Temple and Schur bounds for Cu₃Ni₂ as a 5-site fragment of the triangular lattice

Sites 1, 3, 4 are Cu²⁺ (s = 1/2); sites 2, 5 are Ni²⁺ (s = 1). H = Σ J Sᵢ·Sⱼ over 5 bonds (model values, cm⁻¹):
J = 60 on 4–5
J = 40 on 2–3
J = 11 on 1–3
J = 10 on 1–4, 3–4
Bound E(S), the lowest energy of total spin S, and find the ground state's spin.

Bounds are rounded outwards (lower ones down, upper ones up), and the squared elements w and the terms of Schur's sum are rounded up. Errors and differences come from the printed numbers.

With S(…) summing spins, H is H₀ = 60 S₄·S₅ + 40 S₂·S₃ plus V = 11 S₁·S₃ + 10 S₁·S₄ + 10 S₃·S₄. If S(4,5), S(1,4,5) and S(2,3) have spins a, b and c, H₀ has Kambe's levels ε = 30 a(a+1) + 20 c(c+1) − 137.5. Piece by piece,
  5 S(1,3,4)² ≥ 5×(1/2)×(3/2) = 3.75
  S₁·S₃ ≥ −(1/2)×(1/2 + 1) = −0.75
Pairs in several pieces get their full J: 10 + 1 = 11 on 1–3. Subtract the squares' s(s+1) terms, 15×0.75 = 11.25. So V ≥ 3.75 − 0.75 − 11.25 = −8.25.

By Weyl, a sector's nth level is at least its nth ε − 8.25; ρ is this bound for n = 2. Its first Kambe state has ⟨H⟩ = η ≥ E, where each bond of V adds J × projection factors × the dot product of the groups it joins. V's squared elements w to other states follow from 6j symbols, and only nonzero ones are listed. Temple gives E ≥ η − Σw/(ρ − η) if η < ρ. The Schur complement gives E ≥ L if L < ρ and Σ w/(ε − 8.25 − L) ≤ η − L.

S = 3/2, 7 multiplets: (a, b, c) = (1/2, 1, 1/2) at ε = −100, (1/2, 0, 3/2) at −40, (1/2, 1, 3/2) at −40, (3/2, 1, 1/2) at −10, …
  η = −100 + 11×(1/2)×(−1/3)×(1/2) + 10×(−1/3)×(1/4) + 10×(−1/3)×(−1/6)×(1/2) = −3653/36, between −101.47223 and −101.47222, and ρ = −48.25.
  To (1/2, 0, 3/2) at −40: w = (3×11 + 10)²×1/108 < 17.121
  To (1/2, 1, 3/2) at −40: w = (3×11 − 10)²×5/324 < 8.1636
  To (3/2, 1, 1/2) at −10: w = (12×10 − 10)²×1/648 < 18.673
  To (3/2, 2, 1/2) at −10: w = 10²×5/216 < 2.3149
  To (3/2, 1, 3/2) at 50: w = 10²×5/162 < 3.0865
  To (3/2, 2, 3/2) at 50: w = 10²×5/54 < 9.2593
  Temple: E ≥ −101.47223 − 58.6183/53.22222 ≥ −102.574.
  Schur: L = −102.276 works, as 17.121/54.026 + 8.1636/54.026 + 18.673/84.026 + 2.3149/84.026 + 3.0865/144.026 + 9.2593/144.026 ≤ 0.31691 + 0.15111 + 0.22223 + 0.02755 + 0.02144 + 0.06429 = 0.80353 ≤ 0.80377.

S = 1/2, 6 multiplets: (a, b, c) = (1/2, 0, 1/2) at ε = −100, (1/2, 1, 1/2) at −100, (1/2, 1, 3/2) at −40, (3/2, 1, 1/2) at −10, …
  η = −100 + 0 + 10×(−1/3)×(−3/4) + 0 = −97.5. The lowest ε is degenerate, so Weyl's E ≥ −108.25 stands.

Diagonalization certifies −102.1838 ≤ E(3/2) ≤ −102.1837. Errors from that upper end, relative to η − E ≈ −101.47222 + 102.1837 = 0.71148, with Schur and Ritz keeping the lowest Kambe states exactly:
  Weyl: ≥ −108.25 (853%)
  Temple: ≥ −102.574 (55%)
  1 state: ≥ −102.276 (13%), ≤ −101.47222 (100%)
  3 states: ≥ −102.204 (2.9%), ≤ −101.905 (39%)
  5 states: ≥ −102.1873 (0.51%), ≤ −102.110 (10%)

For other spins Weyl gives E(5/2) ≥ −48.25 from (1/2, 1, 3/2), E(7/2) ≥ 41.75 from (3/2, 2, 3/2). That leaves S = 1/2 and 3/2 open. With every sector diagonalized, E(3/2) ≤ −102.1837 and any other spin has E ≥ −101.5116, so 3/2 is lowest, by at least 0.6721 cm⁻¹.